Exactly solvable pieces for the spin-5/2 Heisenberg model on the bilayer ruby lattice, J = (1, −3/4, 1/4)

Spins 5/2 sit on the infinite bilayer ruby lattice. Its 2D cell has twelve sites (A1 to A12), and A4(0,1) is A4 shifted by (0,1) cells. Each cell's 30 bonds form three symmetry classes:
class 1, J₁ = 1: A1–A3, A1–A9, A2–A4, A2–A5, A3–A9, A4–A5, A6–A8, A6–A12, A7–A10, A7–A11, A8–A12, A10–A11 (in a layer, making triangles)
class 2, J₂ = −3/4: A1–A2, A1–A4(0,1), A2–A9(−1,0), A3–A4(1,0), A3–A5, A5–A9(0,−1), A6–A10(1,0), A6–A11, A7–A8, A7–A12(−1,0), A8–A10(0,1), A11–A12(0,−1) (in a layer, making hexagons)
class 3, J₃ = 1/4: A1–A8, A2–A7, A3–A6, A4–A10, A5–A11, A9–A12 (rungs, making dimers)
H = Σ J Sᵢ·Sⱼ counts each bond once, with ħ = 1. Bound the ground-state energy per site, e.

Decimal bounds are rounded outwards (lower ones down, upper ones up). Gaps and percentages come from the printed numbers.

Let cₖ be the mean of ⟨S·S⟩ over class k. The classes have 1, 1 and 1/2 bonds per site, so e = c₁ − (3/4)c₂ + (1/8)c₃. An operator inequality on a small piece, averaged over its symmetry copies, constrains c₁, c₂ and c₃ in any state. Minimizing e under such constraints gives a lower bound. A piece's sites are numbered as listed, and a sum of spins shares its letter with its quantum number.

Single bonds allow −35/4 ≤ c₁, c₂, c₃ ≤ 25/4, so e ≥ −465/32, with the optimum c = (−35/4, 25/4, −35/4).

Stars.
(a) On the two-arm star {A1, A3, A9}, K = S₂+S₃ and T = S₁+K give S₁·K = (1/2)T(T+1) − (1/2)K(K+1) − 35/8, with minimum −15 at (K, T) = (5, 5/2) (next −25/2 at (4, 3/2), then −23/2 at (5, 7/2)). Its two bonds of class 1 give 2c₁ ≥ −15, which the last optimum's −35/2 violates.
(b) On the three-arm star {A1, A3, A8, A9}, K = S₂+S₃+S₄ and T = S₁+K give S₁·K = (1/2)T(T+1) − (1/2)K(K+1) − 35/8, with minimum −85/4 at (K, T) = (15/2, 5) (next −75/4 at (13/2, 4), then −65/4 at (11/2, 3)). Its bonds 1–2, 1–4 (class 1) and 1–3 (class 3) give 2c₁ + c₃ ≥ −85/4, which the last optimum's −105/4 violates.
By c₂ ≤ 25/4, (a) and (b), e = (3/4)(−c₂) + (3/8)(2c₁) + (1/8)(2c₁ + c₃) ≥ −75/16 − 45/8 − 85/32 = −415/32, now at c = (−15/2, 25/4, −25/4).

Simplices.
(c) On the triangle {A1, A3, A9}, T = S₁+S₂+S₃ gives S₁·S₂ + S₁·S₃ + S₂·S₃ = (1/2)T(T+1) − 105/8, with minimum −51/4 at T = 1/2 (next −45/4 at 3/2, then −35/4 at 5/2). Its three bonds of class 1 give 3c₁ ≥ −51/4, which the last optimum's −45/2 violates.
By c₂ ≤ 25/4, c₃ ≥ −35/4 and (c), e = (3/4)(−c₂) + (1/8)c₃ + (1/3)(3c₁) ≥ −75/16 − 35/32 − 17/4 = −321/32, now at c = (−17/4, 25/4, −35/4).

Complete multipartite pieces.
(d) On the square {A1, A6, A3, A8} (opposite corners first), K = S₁+S₂, L = S₃+S₄ and T = K+L give K·L = (1/2)T(T+1) − (1/2)L(L+1) − (1/2)K(K+1), with minimum −30 at (K, L, T) = (5, 5, 0) (next −29 at (5, 5, 1)). Its bonds 1–3, 2–4 (class 1) and 1–4, 2–3 (class 3) give 2c₁ + 2c₃ ≥ −30, which the last optimum's −26 satisfies.
They gain nothing, as c = (−17/4, 25/4, −35/4) still satisfies all 3 inequalities kept for these pieces. The others are 2c₁ + 2c₂ ≥ −30, from equal weights on the square {A1, A5, A2, A3} (opposite corners first); and 2c₂ + 2c₃ ≥ −30, from equal weights on the square {A1, A7, A2, A8} (opposite corners first).

Pieces with weighted inner bonds.
(e) On the tailed triangle {A1, A8, A3, A9}, K = S₃+S₄, L = S₂+K and T = S₁+L give 6S₁·L + 5S₃·S₄ = 3T(T+1) − 3L(L+1) + (5/2)K(K+1) − 70, with minimum −445/4 at (K, L, T) = (2, 9/2, 2) and (3, 11/2, 3) (next −425/4 at (1, 7/2, 1) and (4, 13/2, 4)). Its bonds 1–3, 1–4, 3–4 (class 1) and 1–2 (class 3), counted with their weights, give 17c₁ + 6c₃ ≥ −445/4, which the last optimum's −499/4 violates.
By c₂ ≤ 25/4, (c) and (e), e = (3/4)(−c₂) + (31/144)(3c₁) + (1/48)(17c₁ + 6c₃) ≥ −75/16 − 527/192 − 445/192 = −39/4, now at c = (−17/4, 25/4, −13/2).

Trial states give upper bounds.
Point the spins in a plane, with A1 at 0°, A2 at 0°, A3 at 120°, A4 at 240°, A5 at 120°, A6 at 300°, A7 at 180°, A8 at 180°, A9 at 240°, A10 at 60°, A11 at 300°, A12 at 60°, and turn them by 240° and 120° per cell along the two axes. Then c₁ = (25/4)cos 120°, c₂ = (25/4)cos 0° and c₃ = (25/4)cos 180°, so e ≤ −275/32 = −8.59375.
Put A3, A5, A7, A8, A9 and A10 down and A1, A2, A4, A6, A11 and A12 up, reversing with each step along the first axis. Then 8 of 12, 0 of 12 and 6 of 6 bonds are antiparallel, so c = (−25/12, 25/4, −25/4) and e ≤ −725/96 < −7.5520.
On each antiparallel bond of class 1, with i up and j down, now apply exp(−2iθ SˣᵢSʸⱼ), and write s = sin θ, u = cos θ. These gates commute, and a partner of spin S shortens a site's mean spin by u^(2S). Summing 2S over a site's partners gives m = 10 (A1, A5, A8, A11) and 5 (A2, A3, A4, A6, A7, A9, A10, A12). With g = uᵐ⁻¹, a gated bond's ⟨S·S⟩ is multiplied by gᵢgⱼ + s(gᵢ + gⱼ), and any other's by u^(2S) for each partner that its ends don't share:
  c₁ = 25/12 − (25/6)u¹³ − (25/6)su⁴ − (25/6)su⁹
  c₂ = (25/12)u¹⁰ + (25/6)u¹⁵
  c₃ = −(25/6)u¹⁰ − (25/12)u²⁰
At s = 0.06, c ≈ (−2.48097, 6.10158, −6.10174) and e ≤ −7.8198.

Each row keeps the pieces above it, except in the last column. Gaps run from the exact fractions above to the −275/32 of the coplanar state, relative to its magnitude.
pieces added | inequalities kept for these pieces (the strongest for each left side) | e ≥ | gap | e ≥ from these and single bonds
single bonds | 6 | −14.5313 | 69% | −14.5313
stars | 13 | −12.9688 | 51% | −12.9688
simplices | 1 | −10.0313 | 17% | −10.0313
complete multipartite pieces | 3 | −10.0313 | 17% | −14.2188
pieces with weighted inner bonds | 51 | −9.7500 | 13% | −9.8884
The last column also rests on:
  21c₁ ≥ −375/4, from weights 8 (1–2, 1–3) and 5 (2–3) on the triangle {A1, A3, A9}
  for complete multipartite pieces, e = (7/8)c₁ + (3/4)(−c₂) + (1/16)(2c₁ + 2c₃) ≥ −245/32 − 75/16 − 15/8 = −455/32
  for pieces with weighted inner bonds, e = (3/4)(−c₂) + (31/1008)(21c₁) + (1/48)(17c₁ + 6c₃) ≥ −75/16 − 3875/1344 − 445/192 = −2215/224
Of the inequalities kept in all rows together, 60 aren't printed above, as no bound in the table needs them.

So −9.7500 ≤ e ≤ −8.5937. The coplanar state, with c = (−25/8, 25/4, −25/4), leaves slack 0 in c₂ ≤ 25/4, 27/8 in (c) and 165/8 in (e). Multiplied by 3/4, 31/144 and 1/48, that is 0%, 63% and 37% of the gap of 37/32. With e ≤ −275/32, single bonds and the lettered inequalities force −4.250 ≤ c₁ ≤ −2.812; c₂ ≥ 4.708; c₃ ≤ 2.750.